13 strictly correlated dipoles in a power-law dot with an exponential core

In the continuous plane, 13 dipoles have a density ρ that is the sum of a part ∝ exp(−2r), holding 1, and a part ∝ (1 + r²/36)⁻⁵, holding 12. Pairs at distance d repel with w = 1/d³. V is the least mean repulsion of any plan, a joint distribution of the 13 positions with density ρ.

Bounds on V are rounded outwards (lower ones down, upper ones up), and percentages come from the printed numbers unless stated otherwise.

A first bound uses only ∫r²ρ = 1·1.5 + 12·12 = 145.5. As Σ_{i<j} d² = 13Σ|r_i|² − |Σr_i|², the mean d² of the 78 pairs is at most (1/6)·145.5 = 24.25, and since w is falling and convex in d², V is at least 78 times w at that d²: V ≥ 0.65.

Upper bounds. The mean number N(r) within r is 1, 2, … at r = 0.684, 1.06, 1.38, 1.69, 1.99, 2.30, 2.62, 2.97, 3.38, 3.86, 4.51, 5.57. Cut ρ into 2600 thin annuli of equal weight, deal them into 200 equally likely configurations, optimize each one's angles and rotate it at random. Placing dipoles at N(r) = t, 1 + t, 2 + t, … for 0 < t < 1 gives V ≤ 4.5643, the zigzag t, 2 − t, 2 + t, 4 − t, 4 + t, … gives 4.3688, and annealing the deal gives 4.3095 (9 s).

Lower bounds. Suppose w ≥ g = u(r) + u(r′) + Σ_{l≤L} K_l(r, r′) cos lθ at all radii and mutual angles θ, where each kernel K_l is positive semidefinite. Summed over all pairs and self-pairs, its term is a sum of squared multipole moments, which average at least those of ρ (zero for l > 0). So V ≥ 12∫ρu + ½∬ρρK₀ − ½Σ∫ρK_l(r, r). A semidefinite program finds g in 20 radial splines, and interval arithmetic checks it everywhere, lowering it slightly where needed. Gaps to the best plan are relative to its repulsion:
L | unknowns | V ≥ | gap | time | g at r = r′ = 2.5
0 | 210 | 1.8335 | 57% | 5 s | 0.0080
1 | 420 | 3.2173 | 25% | 9 s | 0.0218 + 0.0233 cos θ
2 | 630 | 3.8744 | 10% | 14 s | 0.0406 + 0.0552 cos θ + 0.0226 cos 2θ
3 | 840 | 4.1760 | 3.1% | 15 s | 0.0604 + 0.0878 cos θ + 0.0476 cos 2θ + 0.0165 cos 3θ
4 | 1050 | 4.2646 | 1.0% | 18 s | 0.0770 + 0.1156 cos θ + 0.0686 cos 2θ + 0.0321 cos 3θ + 0.0100 cos 4θ
6 | 1470 | 4.2851 | 0.57% | 36 s | 0.0856 + 0.1295 cos θ + 0.0798 cos 2θ + 0.0410 cos 3θ + 0.0162 cos 4θ + 0.0043 cos 5θ + 0.0001 cos 6θ
8 | 1890 | 4.2867 | 0.53% | 46 s | 0.0860 + 0.1301 cos θ + 0.0803 cos 2θ + 0.0415 cos 3θ + 0.0164 cos 4θ + 0.0045 cos 5θ + 0.0002 cos 6θ
12 | 2730 | 4.2884 | 0.49% | 100 s | 0.0862 + 0.1304 cos θ + 0.0798 cos 2θ + 0.0414 cos 3θ + 0.0165 cos 4θ + 0.0048 cos 5θ + 0.0002 cos 6θ + 0.0001 cos 7θ + 0.0002 cos 8θ + 0.0006 cos 9θ + 0.0003 cos 10θ + 0.0002 cos 11θ
Terms of g under 0.00005 in size are left out.

So 4.2884 ≤ V ≤ 4.3095. What follows is uncertified. In the best plan, multipole fluctuations account for 7% of the unrounded gap (l = 0), 13% (l = 1), 4% (l = 2), 2% (l = 3), 3% (l = 4), 4% (l = 5), 2% (l = 9) and 4% (l = 10). The rest is any other l, w − g on the plan's pairs, and discretization.

The bound's derivative approximates the Kantorovich potential v = δV/δρ; a trap −v would balance the repulsion. The last three columns are averages over the best plan, for a dipole at r and for the count within r:
r | N(r) | ρ | v − v(8) | outward force | distance to nearest neighbour | count's variance
0.27 | 0.20 | 0.79 | 2.86 | 0.73 | 1.4 | 0.2
0.5 | 0.59 | 0.64 | 2.65 | 1.1 | 1.3 | 0.2
1 | 1.84 | 0.46 | 2.00 | 1.3 | 1.3 | 0.5
1.4 | 3.06 | 0.36 | 1.51 | 1.1 | 1.5 | 0.1
1.8 | 4.37 | 0.29 | 1.12 | 0.83 | 1.6 | 0.7
2.2 | 5.69 | 0.23 | 0.829 | 0.63 | 1.8 | 0.3
2.7 | 7.23 | 0.17 | 0.562 | 0.45 | 1.9 | 0.7
3.2 | 8.58 | 0.12 | 0.379 | 0.31 | 2.1 | 0.3
3.7 | 9.69 | 0.085 | 0.255 | 0.21 | 2.4 | 0.6
4.6 | 11.11 | 0.042 | 0.127 | 0.10 | 2.9 | 0.5
6.3 | 12.39 | 0.010 | 0.0315 | 0.030 | 4.2 | 0.5
8 | 12.80 | 0.0026 | 0 | 0.011 | 5.6 | 0.2

How closely the rounded series for g follow w at r = r′ = 2.5 (rounded and not yet lowered, they can slightly exceed it):
θ | w | L = 1 | L = 2 | L = 4 | L = 12
15° | 3.5975 | 0.0443 | 0.1135 | 0.2758 | 0.3190
30° | 0.4614 | 0.0420 | 0.0997 | 0.2064 | 0.2266
45° | 0.1427 | 0.0383 | 0.0796 | 0.1260 | 0.1298
60° | 0.0640 | 0.0335 | 0.0569 | 0.0634 | 0.0638
75° | 0.0355 | 0.0278 | 0.0353 | 0.0298 | 0.0349
90° | 0.0226 | 0.0218 | 0.0180 | 0.0184 | 0.0226
105° | 0.0160 | 0.0158 | 0.0067 | 0.0154 | 0.0161
120° | 0.0123 | 0.0102 | 0.0017 | 0.0120 | 0.0123
150° | 0.0089 | 0.0016 | 0.0041 | 0.0062 | 0.0088
180° | 0.0080 | −0.0015 | 0.0080 | 0.0079 | 0.0057

Each program's dual is a relaxed pair distribution. In any plan 13 + 2⟨Σ_{i<j} cos lθ⟩ is a mean square, but these distributions need to keep it nonnegative only for l ≤ L:
l | L = 1 | L = 2 | L = 4 | L = 12 | plan
1 | 0.2 | 0.4 | 0.4 | 0.1 | 0.2
2 | −133 | 0.6 | 1.8 | 2.2 | 2.0
3 | 44 | −113 | 0.4 | 0.7 | 1.5
4 | 143 | 60 | 9 | 11 | 11
5 | −36 | 16 | −43 | 2.5 | 4
6 | −90 | 104 | 69 | 10 | 16